Bounds on the lowest ²Σu⁺ and ⁴Σu⁺ levels of He₂H₂³⁺ (line with spacings R, 2R/3 and R, R = 1.5 bohr)

Three electrons move in the continuum around fixed nuclei: H(1), He(1), He(2) and H(2) lie on a line in that order, with spacings R, 2R/3 and R, where R = 1.5. In atomic units Ĥ = h₁ + h₂ + h₃ + 1/r₁₂ + 1/r₁₃ + 1/r₂₃, with h = −∇²/2 − 1/r_H(1) − 2/r_He(1) − 2/r_He(2) − 1/r_H(2). Energies omit the nuclear repulsion, 4/1 + 2·2/1.5 + 2·2/2.5 + 1/4 ≈ 8.517. The point group is D∞h, of whose rotations about the z axis only multiples of 45° are used to sort the states. In each of the sectors ²Σu⁺ (transforming like z) and ⁴Σu⁺, the levels are E₀ ≤ E₁ ≤ …, with each multiplet counted once. Enclose E₀.

Bounds are rounded outwards (lower ones and ρ down, upper ones up). Percentage gaps come from the printed numbers.

The simplest bound unites the centres. With the hydrogen-like g_A = −∇²/2 − 6/r_A, h = (1/6)g_H(1) + (1/3)g_He(1) + (1/3)g_He(2) + (1/6)g_H(2), so dropping the repulsion and filling each g's shells gives at least −40.5 for doublets (1s² 2s) and −27 for quartets (1s 2s 2p). The states of h below −0.821 are counted by the eigenvalues above 1 of its Birman–Schwinger kernel. Expanding that in 2024 Sturmians, with a bound on the rest, shows that eigenvalue number 31 is at most 0.985, so there are only 30: 6×σg + 4×σu + 4×πu + 2×πg + 2×δg + δu + φu. Gaussian orbitals |i⟩ approximate those, and 2×σu + 3×σg + 2×πu + πg + δg more allow for correlation. Bounds on their residuals prove h ≥ Σ eᵢ|i⟩⟨i| − 0.821(1 − P), where P projects on all 43. These are the main ones used below, with their radius about the centre of charge, their mean inverse distance from each kind of centre (which shows where they sit) and their e:

orbital | √⟨r²⟩ | ⟨1/r_H(1)⟩ | ⟨1/r_He(1)⟩ | e
1σg | 0.782 | 0.52 | 1.71 | −5.448
1σu | 1.16 | 0.60 | 1.41 | −3.841
2σg | 2.03 | 0.78 | 0.66 | −2.637
1πu | 1.51 | 0.46 | 0.81 | −2.615
2σu | 2.3 | 0.76 | 0.73 | −2.211
3σg | 2.1 | 0.47 | 0.61 | −1.981
1πg | 2.2 | 0.47 | 0.55 | −1.790
1δg | 2.5 | 0.36 | 0.48 | −1.539
4σg | 3.6 | 0.38 | 0.41 | −1.342
3σu | 3.1 | 0.46 | 0.39 | −1.309
4σu | 4.0 | 0.35 | 0.39 | −1.131
5σg | 3.9 | 0.30 | 0.37 | −1.102

Without repulsion a configuration has its bare energy, the sum of its e. Bazley's projection restores part of the repulsion: by Cauchy–Schwarz, 1/r₁₂ is at least the operator that is (Q r₁₂ Q)⁻¹ on a set Q of orbital pairs and 0 elsewhere. One use of it is to split Ĥ into pairs, as half the sum of hᵢ + hⱼ + 2/rᵢⱼ. Each term is then above −7.873 (³Σu⁺) as a triplet and −8.718 (¹Σg⁺) as a singlet. That gives (3/4)(−7.873 − 8.718) ≥ −12.444 for doublets, which have on average 3/2 pairs of each kind, and (3/2)(−7.873) ≥ −11.810 for quartets, whose three pairs are all triplets. With the three projected repulsions kept together, a state with an electron outside P is only known to lie above the other two electrons' bound plus that electron's −0.821. That is a ceiling on the bounds, at −9.743 − 0.821 = −10.564 for doublets and −8.555 − 0.821 = −9.376 for quartets. With all pairs in Q, the sectors with the lowest bounds are:

sector | lowest configuration | bare | configurations | E₀ ≥
²Σu⁺ | (1σg)² 1σu | −5.448 − 5.448 − 3.841 = −14.737 | 1454 | −11.994
²Σg⁺ | (1σg)² 2σg | −5.448 − 5.448 − 2.637 = −13.533 | 1536 | −11.321
²Πu | (1σg)² 1πu | −5.448 − 5.448 − 2.615 = −13.511 | 2267 | −11.069
²Πg | (1σg)² 1πg | −5.448 − 5.448 − 1.790 = −12.686 | 2115 | −10.626
²Δg | (1σg)² 1δg | −5.448 − 5.448 − 1.539 = −12.435 | 1712 | ceiling
⁴Σu⁺ | 1σg 1σu 2σg | −5.448 − 3.841 − 2.637 = −11.926 | 638 | −10.193
⁴Πg | 1σg 1σu 1πu | −5.448 − 3.841 − 2.615 = −11.904 | 1020 | −9.955
⁴Σg⁺ | 1σg 1σu 2σu | −5.448 − 3.841 − 2.211 = −11.500 | 627 | −9.805
⁴Πu | 1σg 1σu 1πg | −5.448 − 3.841 − 1.790 = −11.079 | 1050 | −9.454
⁴Δu | 1σg 1σu 1δg | −5.448 − 3.841 − 1.539 = −10.828 | 745 | ceiling

The next bare energies in ²Σu⁺ are (1σg)² 2σu at −13.107, (1σg)² 3σu at −12.205 and (1σg)² 4σu at −12.027. The next bare energies in ⁴Σu⁺ are 1σg 1σu 3σg at −11.270, 1σg 1σu 4σg at −10.631 and 1σg 1σu 5σg at −10.391. With Q limited to pairs of the lowest orbitals (24 s in all), the ceiling and the first two levels' bounds are:

orbitals | ²Σu⁺ ceiling | E₀ ≥ | E₁ ≥ | ⁴Σu⁺ ceiling | E₀ ≥ | E₁ ≥
2 | −10.692 | −12.222 | −12.083 | −9.445 | −11.262 | −10.606
3 | −10.670 | −12.185 | −12.061 | −9.426 | −10.587 | −10.317
5 | −10.663 | −12.177 | −12.054 | −9.426 | −10.587 | −10.317
7 | −10.647 | −12.142 | −11.136 | −9.413 | −10.275 | −9.935
13 | −10.642 | −12.132 | −11.131 | −9.411 | −10.271 | −9.933
18 | −10.634 | −12.117 | −11.021 | −9.405 | −10.252 | −9.687
30 | −10.628 | −12.106 | −11.012 | −9.402 | −10.243 | −9.637
35 | −10.619 | −12.086 | −10.995 | −9.399 | −10.232 | −9.625
43 | −10.564 | −11.994 | −10.905 | −9.376 | −10.193 | −9.595

For a normalized ψ of K symmetrized correlated Gaussians, λ = ⟨Ĥ⟩ is an upper bound and r = (Ĥ − λ)ψ is the residual. If λ < ρ ≤ E₁, then (Ĥ − E₀)(Ĥ − ρ) ≥ 0, which gives Temple's E₀ ≥ λ − ‖r‖²/(ρ − λ). Even with half its kinetic energy, h is certified to stay above −7.9. So with T the electrons' kinetic energy and any s > 0, Ĥ + c ≥ (T + s)/2 for c = 23.7 + s/2. Dividing the product by Ĥ + c discounts the residual's short wavelengths, and gives the weighted bound E₀ ≥ λ − μ(ρ + c)/(ρ − λ) for a certified μ ≥ 2⟨r|(T + s)⁻¹|r⟩. Both norms are rounded up far enough to cover the rounding of λ.

²Σu⁺ has ρ = −10.905, s = 5 and c = 26.2:

K | λ | ‖r‖² | μ | Temple's bound | weighted bound | seconds
4 | −11.710 | 10.6 | 0.242 | −24.9 | −16.308 | 0.1
8 | −11.810 | 8.12 | 0.132 | −20.79 | −14.041 | 0.3
16 | −11.859 | 6.31 | 0.0573 | −18.48 | −12.778 | 0.9
32 | −11.882 | 3.43 | 0.0180 | −15.40 | −12.164 | 2.8
64 | −11.8893 | 1.91 | 0.00503 | −13.83 | −11.9675 | 12
128 | −11.8912 | 1.03 | 0.00121 | −12.94 | −11.9100 | 50
256 | −11.89163 | 0.563 | 0.000264 | −12.463 | −11.89573 | 190

In the last row ρ − λ = 0.98663, so the weighted bound subtracts 0.000264·15.295/0.98663 ≤ 0.00410.

⁴Σu⁺ has ρ = −9.595, s = 5 and c = 26.2:

K | λ | ‖r‖² | μ | Temple's bound | weighted bound | seconds
4 | −9.971 | 10.3 | 0.269 | −37.4 | −21.851 | 0.1
8 | −10.088 | 7.55 | 0.115 | −25.5 | −13.962 | 0.4
16 | −10.137 | 5.08 | 0.0492 | −19.51 | −11.645 | 1
32 | −10.158 | 3.20 | 0.0164 | −15.85 | −10.642 | 2.8
64 | −10.164 | 1.74 | 0.00415 | −13.23 | −10.286 | 12
128 | −10.1665 | 0.892 | 0.00101 | −11.73 | −10.1959 | 55
256 | −10.16694 | 0.459 | 0.000198 | −10.970 | −10.17269 | 210

In the last row ρ − λ = 0.57194, so the weighted bound subtracts 0.000198·16.605/0.57194 ≤ 0.00575.

Here are the lower bounds together. In brackets is each one's gap to the best upper bound, relative to the ionization energy (the ion's ground energy, from a separate trial function, less this level's upper bound: −9.680 + 11.891 = 2.211 for ²Σu⁺) and the mean electron repulsion (1.643 for ⁴Σu⁺).

method | ²Σu⁺ | ⁴Σu⁺
united centres | −40.5 (1294%) | −27 (1025%)
bare | −14.737 (129%) | −11.926 (107%)
pairs | −12.444 (25%) | −11.810 (100%)
Bazley, 43 orbitals | −11.994 (4.6%) | −10.193 (1.6%)
Temple | −12.463 (26%) | −10.970 (49%)
weighted | −11.89573 (0.19%) | −10.17269 (0.35%)
E₀ ∈ | [−11.89573, −11.89163] | [−10.17269, −10.16694]

⁴Σu⁺ − ²Σu⁺ is in [1.71894, 1.72879], and the first row whose bound on ⁴Σu⁺ proves that order is "pairs". Adding at least 8.516 for the centres puts ²Σu⁺ above −3.380, at least 1.467 above separated ground-state He + He⁺ + H⁺ + H⁺ (at most −(2 − 5/16)² − 2 ≤ −4.847, by a screened 1s² trial function). Adding at least 8.516 for the centres puts ⁴Σu⁺ above −1.657, at least 2.843 above separated ground-state He⁺ + He⁺ + H + H⁺ (−2 − 2 − 1/2 = −4.5). The lowest doublet is ²Σu⁺, as the same methods give ²Σg⁺ ≥ −11.321, ²Πu ≥ −11.069, ²Πg ≥ −10.626 and at least −10.564 in every other sector. The lowest quartet is ⁴Σu⁺, as the same methods give ⁴Πg ≥ −9.955, ⁴Σg⁺ ≥ −9.805, ⁴Πu ≥ −9.454 and at least −9.376 in every other sector. The last trial functions have these means, which are not bounds (Σ runs over the electrons or their pairs, and equivalent centres are averaged):

state | kinetic energy | r₁₂ | Σ1/rᵢⱼ | Σ1/r_H(1) | Σ1/r_He(1)
²Σu⁺ | 5.889 | 1.56 | 2.531 | 1.724 | 4.216
⁴Σu⁺ | 5.908 | 2.25 | 1.643 | 1.916 | 3.471